The first electron miniband of a nonpolar GaN/AlGaN superlattice with three layers in 2.7 nm

At zero in-plane momentum, an electron's envelope u(z) has H = −(d/dz) p (d/dz) + V, with p = (38.1/m) meV nm² for a relative mass m. These model layers repeat without end:

layer | material | d (nm) | V (meV) | m
1 | Al0.25Ga0.75N | 0.5 | 400 | 0.23
2 | GaN | 1.2 | 0 | 0.2
3 | Al0.1Ga0.9N | 1 | 160 | 0.21

Enclose miniband 1 for all Bloch vectors, in meV.

All bounds are rounded outwards (lower ones down, upper ones up). Widths, gaps and percentages come from the printed bounds.

A free (Neumann) cut lets u jump, so it can only lower the levels. A hard (Dirichlet) one forces u = 0, and can only raise them. Neither leaves any dependence on the Bloch vector. Cutting all three interfaces leaves boxes with levels V + p(jπ/d)², from j = 0 if free and j = 1 if hard. Here p ≈ 165.65, 190.5, 181.43 and pπ²/d² ≈ 6540, 1306, 1791. Rounded outwards, the free levels start 0, 160 and the hard ones 1306, 1951.

Each level is certified by a count. A layer's solution with end values u and w gives ⟨H − E⟩ = a(u² + w²) − 2buw, where q = √(|E − V|/p), a = pq cot qd and b = pq/sin qd (hyperbolic if E < V). Adding these forms gives an exact Schur complement, a cyclic matrix in which neighbouring interfaces couple by −b (the last by +b if u is antiperiodic). So the levels below E number Σ ⌊qd/π⌋, over layers with E > V, plus that matrix's negative pivots (Wittrick–Williams).

By Floquet theory the bottom of miniband 1 is the first periodic level. At E = 120.4, with p and q unrounded in the later columns:

layer | E − V | q | qd | a | b
1 | −279.6 | 1.2992 | 0.650 | 376.644 | 309.102
2 | 120.4 | 0.7950 | 0.954 | 107.389 | 185.657
3 | −39.6 | 0.4672 | 0.467 | 194.440 | 174.993

From the interface before layer 1, the diagonal is 571.084, 484.033, 301.829 and the corner entry −174.993. These rounded entries have pivots 571, 317, 0.018, of the same signs as the exact ones, so the count is 0 + 0 = 0 and the bottom is above 120.4.

The top of miniband 1 is the first antiperiodic level. At E = 294.1:

layer | E − V | q | qd | a | b
1 | −105.9 | 0.7996 | 0.400 | 348.77 | 322.64
2 | 294.1 | 1.2425 | 1.491 | 18.92 | 237.45
3 | 134.1 | 0.8597 | 0.860 | 134.36 | 205.87

From the interface before layer 1, the diagonal is 483.13, 367.69, 153.28 and the corner entry 205.87. These rounded entries have pivots 483, 152, −0.093, of the same signs as the exact ones, so the count is 0 + 1 = 1 and the top is below 294.1.

Bisecting on the same count gives the levels for each choice of cut:

cut at | bottom ≥ | top ≤ | excess over the last row's width | time
every interface | 0 | 1306 | 652% | –
middle of layer 1 only | 115 | 308 | 11% | 60 ms on average
middle of layer 2 only | 117 | 446 | 89% | –
middle of layer 3 only | 112 | 328 | 24% | –
no cut | 120.40 | 294.05 | – | 35 ms

The free cut in layer 1 loses about 5.4 at the bottom. Adding γu² just after it and subtracting γu² just before it changes nothing in the uncut crystal, but makes the bound 119.12 at γ = 20, 120.40 at γ = 41 and 114.89 at γ = 82 meV nm. These γ are chosen from the uncut crystal's edge state, as about half, once and twice its p(du/dz)/u ≈ 40.9 there.

With no cut, the bottom is also at most 120.41 and the top at least 294.04, so the width lies in [173.63, 173.65]. Miniband 2 starts in [459.23, 459.24], so the gap above lies in [165.18, 165.20].